Classical Heisenberg spins on the triangular lattice, with J₁, J₂, J₃, J₄ and J₅

The infinite triangular lattice consists of the integer points (x, y), with metric R² = x² + xy + y². Each site has a classical unit vector S in three dimensions, and H = Σ J Sᵢ·Sⱼ, counting each pair once, with couplings labelled by symmetry class.

class | R² | example | pairs per site
1 | 1 | (0,0) to (1,0) | 3
2 | 3 | (0,0) to (1,1) | 3
3 | 4 | (0,0) to (2,0) | 3
4 | 7 | (0,0) to (2,1) | 6
5 | 9 | (0,0) to (3,0) | 3

Bound the ground-state energy per site, E₀, for (J₁, J₂, J₃, J₄, J₅) = (10, 2, −2, −1, −1), (−20, −5, 9, 9, −9), (3, 2, 1, 1, −1) and (−5, 3, −5, 5, −3).

Decimal bounds are rounded outwards (lower ones down, upper ones up). Gaps come from the printed bounds.

The Luttinger–Tisza method relaxes |S| = 1 on every site to ⟨|S|²⟩ = 1 on average. The energy is then a quadratic form in Fourier modes, so E₀ ≥ min λ(k), where λ is Λ = ½ Σ J e^(ik·r), summed over the separations r. Here k·r = ux + vy.
Λ = J₁(cos u + cos(u−v) + cos v) + J₂(cos(2u−v) + cos(u+v) + cos(u−2v)) + J₃(cos 2u + cos(2u−2v) + cos 2v) + J₄(cos(3u−v) + cos(3u−2v) + cos(2u+v) + cos(2u−3v) + cos(u+2v) + cos(u−3v)) + J₅(cos 3u + cos(3u−3v) + cos 3v)

Symmetric points of the zone give:
k₁ = (0°, 0°): 3J₁ + 3J₂ + 3J₃ + 6J₄ + 3J₅
k₂ = (180°, 0°): 3J₃ − J₁ − J₂ − 2J₄ − J₅
k₃ = (−120°, 120°): (6J₂ + 6J₅ − 3J₁ − 3J₃ − 6J₄)/2

For (10, 2, −2, −1, −1), in terms of each class's mean C = ⟨Sᵢ·Sⱼ⟩, the energy per site is E = 30C₁ + 6C₂ − 6C₃ − 6C₄ − 3C₅ ≥ −51. A squared sum of the spins a, b, c, … of a cluster is never negative, and averaging it over the cluster's symmetry images constrains these means. Brackets give the classes of its pairs. Elaborate squares can do better than simple ones, but are listed only where they match the best bound from λ.
On the rhombus a (0,0), b (1,0), c (0,1), d (1,1) [ab, ac, bc, bd, cd in class 1; ad in 2], ⟨|a + b + c + d|²⟩ = 4 + 10C₁ + 2C₂, so L₁ = 2 + 5C₁ + C₂ ≥ 0.
On the centred triangle a (1,−1), b (−1,0), c (0,0), d (0,1) [ac, bc, cd in 1; ab, ad, bd in 2], ⟨|a + b + c + d|²⟩ = 4 + 6C₁ + 6C₂, so L₂ = 2 + 3C₁ + 3C₂ ≥ 0.
On a (1,−1), b (0,0), c (1,0), d (3,0), e (0,1) [ab, ac, bc, be, ce in 1; ae in 2; cd in 3; ad, de in 4; bd in 5], ⟨|a + b + 2c − d + e|²⟩ = 8 + 16C₁ + 2C₂ − 4C₃ − 4C₄ − 2C₅, so L₃ = 4 + 8C₁ + C₂ − 2C₃ − 2C₄ − C₅ ≥ 0. So E + 15 = (3/4)L₁ + (3/4)L₂ + 3L₃ ≥ 0.
In floating point, λ = 21, −15, −6 at the symmetric points. The least found is −15, at k₂.
Collinear spins at azimuth k·r on the site at r, with k = (180°, 0°), all at polar angle 90° (as whenever none is given), have C = (−1/3, −1/3, 1, −1/3, −1/3) and E = −15. So E₀ = −15. Relative to the size of the upper bound, the gaps were 240% (bonds) and 0 (squares). The lower bound used only ⟨|S|²⟩ = 1, so it holds for every mode. The uniform mode has eigenvalue 21, so at magnetization M, E ≥ −15 + 36M², and a field h ≥ 72, which adds −hM, saturates the spins.

For (−20, −5, 9, 9, −9), E = −60C₁ − 15C₂ + 27C₃ + 54C₄ − 27C₅ ≥ −183.
On a (1,0), b (3,0), c (0,1), d (3,1), e (0,3), f (1,3) [ac, bd, ef in 1; ab, ce, df in 3; ad, ae, bc, bf, cf, de in 4; af, be, cd in 5], ⟨|a − b − c + d + e − f|²⟩ = 6 − 6C₁ − 6C₃ + 12C₄ − 6C₅, so L₄ = 1 − C₁ − C₃ + 2C₄ − C₅ ≥ 0.
On a (1,−1), b (0,0), c (2,0), d (3,0), e (0,1) [ab, be, cd in 1; ac, ae, ce in 2; bc in 3; ad, de in 4; bd in 5], L₅ = ⟨|a − b − c + d + e|²⟩ = 5 − 6C₁ − 2C₂ + 2C₃ + 4C₄ − 2C₅ ≥ 0.
On the straight row a (−1,0), b (0,0), c (1,0), d (2,0) [ab, bc, cd in 1; ac, bd in 3; ad in 5], ⟨|a − b + c − d|²⟩ = 4 − 6C₁ + 4C₃ − 2C₅, so L₆ = 2 − 3C₁ + 2C₃ − C₅ ≥ 0.
On a (2,−1), b (0,0), c (2,0), d (−1,1), e (0,2), f (1,2) [ac, bd, ef in 1; ab, cf, de in 2; bc, be, ce in 3; ad, ae, af, bf, cd, df in 4], ⟨|a + b + c + d + e + f|²⟩ = 6 + 6C₁ + 6C₂ + 6C₃ + 12C₄, so L₇ = 1 + C₁ + C₂ + C₃ + 2C₄ ≥ 0.
On (0,0), (2,0), (0,2) [all pairs in class 3], ⟨|a + b + c|²⟩ = 3 + 6C₃, so L₈ = 1 + 2C₃ ≥ 0. So E + 62 = 10L₄ + 8L₅ + L₆ + L₇ + 9L₈ ≥ 0.
Here λ = −21, 43, −105/2 at the symmetric points. A numerical search suggests the line k = (q, 0). Along it, with t = cos q, λ = 62t² − 32t − 51, which is least at t = 8/31, where it is −1709/31. The least found is −55.1290, at k = (75°, 0°). A grid of N steps along each reciprocal period misses at most B(2π/N)²/8, where B sums bounds on Λ's second derivatives in those phases. With B = 1112, the grids N = 8, 64, 8192 (refined only where needed, in interval arithmetic) have the least λ = −51, −55.0647, −55.12903, and so prove E₀ ≥ −136.8, −56.5, −55.1292.
Coplanar spins with k = (0°, 75°) have C = (0.50588, −0.11613, −0.24402, −0.43810, −0.13807) and E ≤ −55.1289. So −55.1292 ≤ E₀ ≤ −55.1289. The gaps were 232% (bonds), 12% (squares) and 0.00054% (Luttinger–Tisza, all from the grid and rounding).

For (3, 2, 1, 1, −1), E = 9C₁ + 6C₂ + 3C₃ + 6C₄ − 3C₅ ≥ −27.
On a (2,−1), b (0,0), c (1,0), d (2,0), e (0,1), f (1,1), g (2,1), k (0,2), l (1,2) [ac, ad, bc, be, cd, ce, cf, df, dg, ef, ek, fg, fk, fl, gl, kl in 1; ab, af, bf, cg, ck, de, dl, el, gk in 2; ae, ag, bd, bk, cl, dk, eg in 3; ak, al, bg, bl in 4], L₉ = ⟨|a + b + c + d + e + f + g + k + l|²⟩ = 9 + 32C₁ + 18C₂ + 14C₃ + 8C₄ ≥ 0. So E + 6 = (5/3)L₄ + (1/3)L₉ + (4/3)(1 − C₅) ≥ 0.
Here λ = 21, −3, −6 at the symmetric points. The least found is −6, at k₃.
Coplanar spins with k = (120°, 0°) have C = (0, −1/2, 0, 0, 1) and E = −6. So E₀ = −6. The gaps were 350% (bonds) and 0 (squares).

For (−5, 3, −5, 5, −3), E = −15C₁ + 9C₂ − 15C₃ + 30C₄ − 9C₅ ≥ −78.
On the centred triangle a (0,0), b (3,0), c (1,1), d (0,3) [ac, bc, cd in 2; ab, ad, bd in 5], ⟨|a + b + c + d|²⟩ = 4 + 6C₂ + 6C₅, so L₁₀ = 2 + 3C₂ + 3C₅ ≥ 0.
On the rhombus a (1,−1), b (−1,0), c (2,0), d (0,1) [ab, ac, ad, bd, cd in 2; bc in 5], ⟨|a + b + c + d|²⟩ = 4 + 10C₂ + 2C₅, so L₁₁ = 2 + 5C₂ + C₅ ≥ 0. So E + 20 = 15L₄ + (7/4)L₁₀ + (3/4)L₁₁ ≥ 0.
Here λ = 0, −20, 0 at the symmetric points. The least found is −20, at k₂.
Collinear spins with k = (180°, 0°) have C = (−1/3, −1/3, 1, −1/3, −1/3) and E = −20. So E₀ = −20. The gaps were 290% (bonds) and 0 (squares).